Stretching zero-point energy of dichlorostannane

Consider the 4 bonds of dichlorostannane (SMILES [Cl][SnH2][Cl]), leaving out all other motion: 1 and 2 are Sn–Cl (2.362 Å, a = 1.37 Å⁻¹); 3 and 4 are Sn–H (1.710 Å, a = 1.33 Å⁻¹). With Δrᵢ a bond's extension and aᵢ its Morse parameter, let xᵢ = aᵢΔrᵢ ∈ ℝ, pᵢ = −i∂/∂xᵢ and yᵢ = 1 − exp(−xᵢ). Wilson's kinetic matrix and B3LYP/def2-SVP force constants, rounded and without couplings under 0.4%, give symmetric matrices g and f. In cm⁻¹, H = p·gp + y·fy, with

p·gp = 1.17(p₁² + p₂²) + 29.8(p₃² + p₄²) − 0.16p₁p₂ − 0.15(p₁p₃ + p₁p₄ + p₂p₃ + p₂p₄),
y·fy = 30300(y₁² + y₂²) + 31600(y₃² + y₄²) + 2100y₁y₂ + 440(y₁y₃ + y₁y₄ + y₂y₃ + y₂y₄) − 480y₃y₄.

Bound its lowest eigenvalue E. All claims are about this model, not about experiment.

Bounds, including any figure marked "at least", are rounded outwards (lower ones down, upper ones up); within lower bounds, ε and d·η/2 are rounded up, and the bonds' energies down, while the full N is shrunk slightly. The percentages below come from the printed numbers.

Uncoupled, each bond would be a Morse oscillator with energy √(gᵢᵢfᵢᵢ) − gᵢᵢ/4, in all 2·187.9919 + 2·962.9520 = 2301.8878. Since |2gᵢⱼpᵢpⱼ| ≤ ε(gᵢᵢpᵢ² + gⱼⱼpⱼ²) for ε = |gᵢⱼ|/√(gᵢᵢgⱼⱼ), and likewise for f, paying for the cross terms leaves the shares (0.905, 0.905, 0.974, 0.974) of the gᵢᵢ and (0.949, 0.949, 0.976, 0.976) of the fᵢᵢ. So E ≥ 2·174.22 + 2·938.88 = 2226.2, and with one quantum in bond 1 the next level is at least 2573.06.

Completing a square with any vector field F(x) gives p·gp ≥ div F − F·g⁻¹F. Take F = N(y − η) for a matrix N with diagonal d, so that div F = Σdᵢ(1 − yᵢ), and put η = f⁻¹d/2. What remains is a quadratic form, and

E ≥ tr N − d·η/2 whenever f − Nᵀg⁻¹N ⪰ 0.

For N = diag(182.2, 182.2, 963.9, 963.9) that matrix has the pivots 1780, 1320, 332, 4.56, and E ≥ 2292.2 − 15.27. The choice N = √(gf) makes the matrix vanish. Its trace is half the sum of the harmonic frequencies 369.6, 382.4, 1933.3, 1948.2, which before their rounding is at least 2316.73219. It has d = (187.98, 187.98, 970.38, 970.38) and η = (0.00278, 0.00278, 0.0154, 0.0154), whose unrounded values give d·η/2 ≤ 15.49851. A rounded version that passes the test exactly is N = [187.97, −3.23, −1.83, −1.83; −3.23, 187.97, −1.83, −1.83; 3.65, 3.65, 970.35, −3.7; 3.65, 3.65, −3.7, 970.35], which gives 2301.142.

From above, take the product of exp(−bᵢ(1 − mᵢ)xᵢ + bᵢyᵢ), with b = (160.9, 160.9, 32.56, 32.56) and means ⟨y⟩ = m = (0.00279, 0.00279, 0.0154, 0.0154). Its energy is 1143.073 (kinetic) + 1143.360 (variances) + 15.438 (m·fm). Ritz's method multiplies it by polynomials in y. Each distance below is to the best opposite bound, 2301.234500 or 2301.234502, relative to the anharmonic correction 15.49851.

method | bound | distance | time
N diagonal | ≥ 2276.93 | 157% | 40 ms
N full (16 entries) | ≥ 2301.23368 | 0.0053% | 8 ms
degree 0 (1 function) | ≤ 2301.88 | 4.2% | 30 ms
degree 2 (15 functions) | ≤ 2301.2382 | 0.024% | 30 ms
degree 4 (70 functions) | ≤ 2301.234515 | 9.7×10⁻⁵% | 40 ms
degree 6 (210 functions) | ≤ 2301.234502 | 1.3×10⁻⁵% | 50 ms

Temple's inequality, with the variance 0.0001866 at degree 6 and the next level's bound 2573.06, gives E ≥ 2301.234500. That beats the full N. So 2301.234500 ≤ E ≤ 2301.234502 for dichlorostannane, and the uncoupled value is too high by at least 0.65.

Forcing some entries of N to zero, and maximizing its trace again, shows what the 3 kinds of pair with the largest |NᵢⱼNⱼᵢ| are worth; the loss is the fall in the lower bound. Couplings are relative to the geometric mean of the diagonal, and the correlation of the y's is the Ritz state's.

pairs | bonds | in g | in f | correlation | loss
(3,4) | Sn–H, Sn–H | 0 | −0.008 | 0.004 | 7.3
(1,2) | Sn–Cl, Sn–Cl | −0.068 | 0.035 | −0.052 | 6.4
(1,3) (1,4) (2,3) (2,4) | Sn–Cl, Sn–H | −0.013 | 0.007 | −0.007 | 5.3

For other masses, recalculate the full N, and the Ritz value at degree 6 with b and m adapted to the new g. A deuteron on bond 3 makes g₃₃ = 15.02 and 2023.4546 ≤ E ≤ 2023.4555.

Gaps and ratios use the printed bounds unless stated. Intermediate decimals and uncertified values are each rounded from full precision. The final lower bound is from Temple's inequality. The rounded N that is printed proves less.